Diamagnetism and the Landau bound combined

(a) A particle in the plane has H = Π² + V, where Π = p − A and ħ = 2m = 1. The field curl A is B = 6r + 2, and V = 4r². Enclose its lowest energy E₀ over all angular momenta.
(b) As in (a), with B = 6r + 4.
(c) As in (a), with B = 6r + 8.

Bounds are rounded outwards (lower ones down, upper ones up). Gaps and percentages come from the rounded numbers as printed.

(a) As [Π₁, Π₂] = iB, Π² − B is a square. By the diamagnetic inequality also Π² ≥ div W − W² for any radial field W, with div W = W′ + W/r. Mixing them in shares θ and 1 − θ gives H ≥ U = V + θB + (1 − θ)(div W − W²).

θ = 1 has U = 4r² + 6r + 2, and so E₀ ≥ 2.

θ = 0 with W = 2r has
  U = 4r² + (4 − 4r²) = 4
so E₀ ≥ 4.

θ = 1/2 with W = 11r/4 + 1/2 has
  U = 4r² + (1/2)(6r + 2) + (1/2)(−121r²/16 − 11r/4 + 21/4 + 1/(2r)) = 7r²/32 + 13r/8 + 29/8 + 1/(4r)
  r(U − 39/8) = 7r³/32 + 13r²/8 − 5r/4 + 1/4 = (25/16)(r − 2/5)² + 7r³/32 + r²/16 ≥ 0
so E₀ ≥ 39/8 > 4.87.

Upper bound. Take A azimuthal, of size 2r² + r. Radial states see the potential 4r⁴ + 4r³ + 5r². The state ψ = e^(−a²r²/2) has ⟨rⁿ⁺²⟩/⟨rⁿ⟩ = (n + 2)/(2a²) and ⟨r⟩ = √π/(2a), and kinetic energy a². So ⟨H⟩ = a² + 8/a⁴ + 3√π/a³ + 5/a², which has a minimum near a = 1.92, and a = 2 gives E₀ ≤ 4 + 1/2 + 3√π/8 + 5/4 = 23/4 + 3√π/8 < 6.42.

So 4.87 ≤ E₀ ≤ 6.42, a gap of 29% of ⟨Π²⟩ (5.26). Numerically (uncertified) E₀ ≈ 6.361. On the same scale the lower bounds 2.00, 4.00 and 4.87 miss it by 83%, 45% and 28%, and the upper by 1.1%.

(b) θ = 1 has U = 4r² + 6r + 4, and so E₀ ≥ 4.

θ = 0 with W = 2r has
  U = 4r² + (4 − 4r²) = 4
so E₀ ≥ 4.

θ = 3/4 with W = 4r + 1 has
  U = 4r² + (3/4)(6r + 4) + (1/4)(−16r² − 8r + 7 + 1/r) = 5r/2 + 19/4 + 1/(4r)
  r(U − 25/4) = 5r²/2 − 3r/2 + 1/4 = (9/4)(r − 1/3)² + r²/4 ≥ 0
so E₀ ≥ 25/4 = 6.25.

Upper bound. Take A azimuthal, of size 2r² + 2r. Radial states see the potential 4r⁴ + 8r³ + 8r². The state ψ = e^(−a²r²/2) has ⟨rⁿ⁺²⟩/⟨rⁿ⟩ = (n + 2)/(2a²) and ⟨r⟩ = √π/(2a), and kinetic energy a². So ⟨H⟩ = a² + 8/a⁴ + 6√π/a³ + 8/a², which has a minimum near a = 2.09, and a = 13/6 gives E₀ ≤ 169/36 + 10368/28561 + 1296√π/2197 + 288/169 < 7.81.

So 6.25 ≤ E₀ ≤ 7.81, a gap of 23% of ⟨Π²⟩ (6.85). Numerically (uncertified) E₀ ≈ 7.766. On the same scale the lower bounds 4.00, 4.00 and 6.25 miss it by 55%, 55% and 22%, and the upper by 0.64%.

(c) θ = 1 has U = 4r² + 6r + 8, and so E₀ ≥ 8.

θ = 0 with W = 2r has
  U = 4r² + (4 − 4r²) = 4
so E₀ ≥ 4.

θ = 9/10 with W = 6r + 1 has
  U = 4r² + (9/10)(6r + 8) + (1/10)(−36r² − 12r + 11 + 1/r) = 2r²/5 + 21r/5 + 83/10 + 1/(10r)
  r(U − 48/5) = 2r³/5 + 21r²/5 − 13r/10 + 1/10 = (r − 1/6)²(2r/5 + 29/15) + (12/5)(r − 5/36)² ≥ 0
so E₀ ≥ 48/5 = 9.6.

Upper bound. Take A azimuthal, of size 2r² + 4r. Radial states see the potential 4r⁴ + 16r³ + 20r². The state ψ = e^(−a²r²/2) has ⟨rⁿ⁺²⟩/⟨rⁿ⟩ = (n + 2)/(2a²) and ⟨r⟩ = √π/(2a), and kinetic energy a². So ⟨H⟩ = a² + 8/a⁴ + 12√π/a³ + 20/a², which has a minimum near a = 2.44, and a = 5/2 gives E₀ ≤ 25/4 + 128/625 + 96√π/125 + 16/5 < 11.017.

So 9.600 ≤ E₀ ≤ 11.017, a gap of 14% of ⟨Π²⟩ (10.3). Numerically (uncertified) E₀ ≈ 10.9913. On the same scale the lower bounds 8.000, 4.000 and 9.600 miss it by 29%, 68% and 14%, and the upper by 0.25%.